Heat-bath dynamics of the paths of a 3-state Markov chain

A doubly infinite sequence of the letters a, b, c is a stationary Markov chain, whose transition matrix is [[3,2,1], [5,1,0], [3,2,1]]/6. At rate 1 each site is redrawn given all the others. Bound the generator's gap Δ in equilibrium.

All bounds are rounded outwards (lower ones down, upper ones up). The percentage width comes from the printed bounds, as does the percentage after “at least”, which is rounded down.

Minus the generator is H = Σhᵢ, with projectors hᵢ = 1 − (conditional average over site i). In each context, with a dot for that site, the odds of a:b:c are
9:10:3 in a·a c·a
3:1:1 in a·b c·b
3:0:1 in a·c c·c
3:1:0 in b·a
10:1:0 in b·b
Elsewhere its value is forced.
The moves connect all fillings of 2 or more sites, so only constants are invariant.

Path coupling gives Δ ≥ κ if a one-site difference between two copies always heals faster, by κ, than it spreads. The same update rule extends to forbidden configurations, so the copies may pass through those. The difference heals at rate 1, and spreads at the total variation by which it shifts a neighbour's law. When the site beyond is a, b, c, that is:
difference | left | right | worst total
a/b | 14/55, 7/44, 14/55 | 15/44, 17/55, 1/4 | 131/220
a/c | 5/11, 1/4, 5/11 | 0, 0, 0 | 5/11
b/c | 1/5, 1/11, 1/5 | 15/44, 17/55, 1/4 | 119/220
So κ = 1 − 131/220 = 89/220.

H² is H plus anticommutators, and only nearby ones can be negative. They obey {hᵢ,hⱼ} ≥ −c(hᵢ + hⱼ), with c the largest canonical correlation below 1 between the two sites, given the rest. The leading cases, one for each nonzero value:
context | joint weights | c²
a··a | [[27,30,9], [30,10,0], [9,10,3]] | 69/605
a··b | [[9,3,3], [10,1,0], [3,1,1]] | 0.119
a··c | [[9,0,3], [10,0,0], [3,0,1]] | 5/44
b··a | [[9,10,3], [3,1,0], [0,0,0]] | 0.0666
b··b | [[30,10,10], [10,1,0], [0,0,0]] | 0.0674
b··c | [[3,0,1], [1,0,0], [0,0,0]] | 1²/(4·1·4·1) = 1/16
So c ≤ 0.345: H² ≥ (1 − 2c)H gives Δ ≥ 0.31.

The transfer matrix on a, b, c is [[3,2,1], [5,1,0], [3,2,1]]/6. From (6x + 1)x(x − 1) = 0 its top eigenvalue is 1, with left vector (25, 12, 5) and right (1, 1, 1). So P(aa) = 25/84, P(ab) = 25/126, P(ac) = 25/252, P(ba) = 5/21, P(bb) = 1/21, P(ca) = 5/84, P(cb) = 5/126, P(cc) = 5/252.

Upper bounds. A test function Σₓe^(ikx)uₓ gives Δ ≤ f/S, its Dirichlet form over its variance, per site. Below, [w] is 1 where the string w occurs and 0 elsewhere. For u = [a] − [b] at k = π, f sums probability × rate × |change|² over one direction of each move that contributes: (c→a)a 5/84 × 9/22 × 1; (c→a)b 5/126 × 3/5 × 1; (c→a)c 5/252 × 3/4 × 1; (c→b)a 5/84 × 5/11 × 1; (c→b)b 5/126 × 1/5 × 1; a(b→a)a 125/756 × 9/22 × 4; a(b→a)b 25/756 × 3/5 × 4; b(b→a)a 5/126 × 3/4 × 4; b(b→a)b 1/126 × 10/11 × 4; c(b→a)a 25/756 × 9/22 × 4; c(b→a)b 5/756 × 3/5 × 4. S is the Fourier sum of the covariances at all distances, and both come from unrounded values. The best few distinct bounds from each length of string, with k the best multiple of π/2 or π/3 for each u:
u | mean | covariance at distance 0, 1, … | k | S | f | Δ ≤
[a] | 25/42 | 425/1764, −25/441, 25/2646 | π | 95/252 | 0.205 | 0.544
[b] | 2/7 | 10/49, −5/147, 5/882 | π | 2/7 | 109/616 | 109/176
[a] − [b] | 13/42 | 1385/1764, −55/294, 55/1764 | π | 311/252 | 2461/3696 | 0.540
[a] − [c] | 10/21 | 215/441, −10/147, 5/441 | π | 41/63 | 793/1848 | 0.660
[ab] | 25/126 | 0.159, −625/15876, 125/7938 | π | 625/2268 | 439/2079 | 0.767
[ba] | 5/21 | 80/441, −25/441, 25/2646 | π | 20/63 | 325/1386 | 65/88
[aba] | 125/756 | 0.138, −0.0273, 0.0186 | π | 0.2404 | 0.1699 | 0.707
[bab] | 5/63 | 290/3969, −25/3969, 125/7938 | π | 10/81 | 229/1848 | 1.01
Optimizing u on 2, 3, 4, 5, 6 sites (5, 13, 34, 89, 233 parameters, 0.2 s) gives Δ ≤ 0.53251, 0.531783, 0.531780, 0.531780, 0.531780 at k = π.

Lower bounds. Let εₘ be the least nonzero level of m consecutive terms with the worst fixed boundary. Terms more than 1 apart commute, so their products are ≥ 0, and ‖h‖ ≤ 1. Squaring the block and adding its translates, as Knabe did, then gives Δ ≥ (mεₘ − 1)/(m − 1). Gosset and Mozgunov's weights j(m + 1 − j) on the terms give (28/27)(ε₆ − 3/28) at m = 6. A semidefinite program also finds a γ for which H² − γH splits into positive m-term pieces and positive distant products, so Δ ≥ γ.
m | largest matrix | εₘ ≥ | that boundary | Knabe | Gosset–Mozgunov | unknowns in the program | γ | seconds
2 | 8 | 0.6555 | a…b | 0.311 | 0.311 | 16 | 0.5248 | 0.05
3 | 21 | 0.5996 | a…b | 0.3994 | 0.416 | 155 | 0.531741 | 0.08
4 | 55 | 0.5752 | a…b | 0.4336 | 0.446 | – | not run | 0.01
5 | 144 | 0.5620 | a…b | 0.4525 | 0.458 | – | not run | 0.04
6 | 377 | 0.5540 | a…b | 0.4648 | 0.463 | – | not run | 0.4

So 0.531741 ≤ Δ ≤ 0.531780, a width of 0.0073% of the upper bound. The level ε₆ exceeds Δ by at least 4.1%.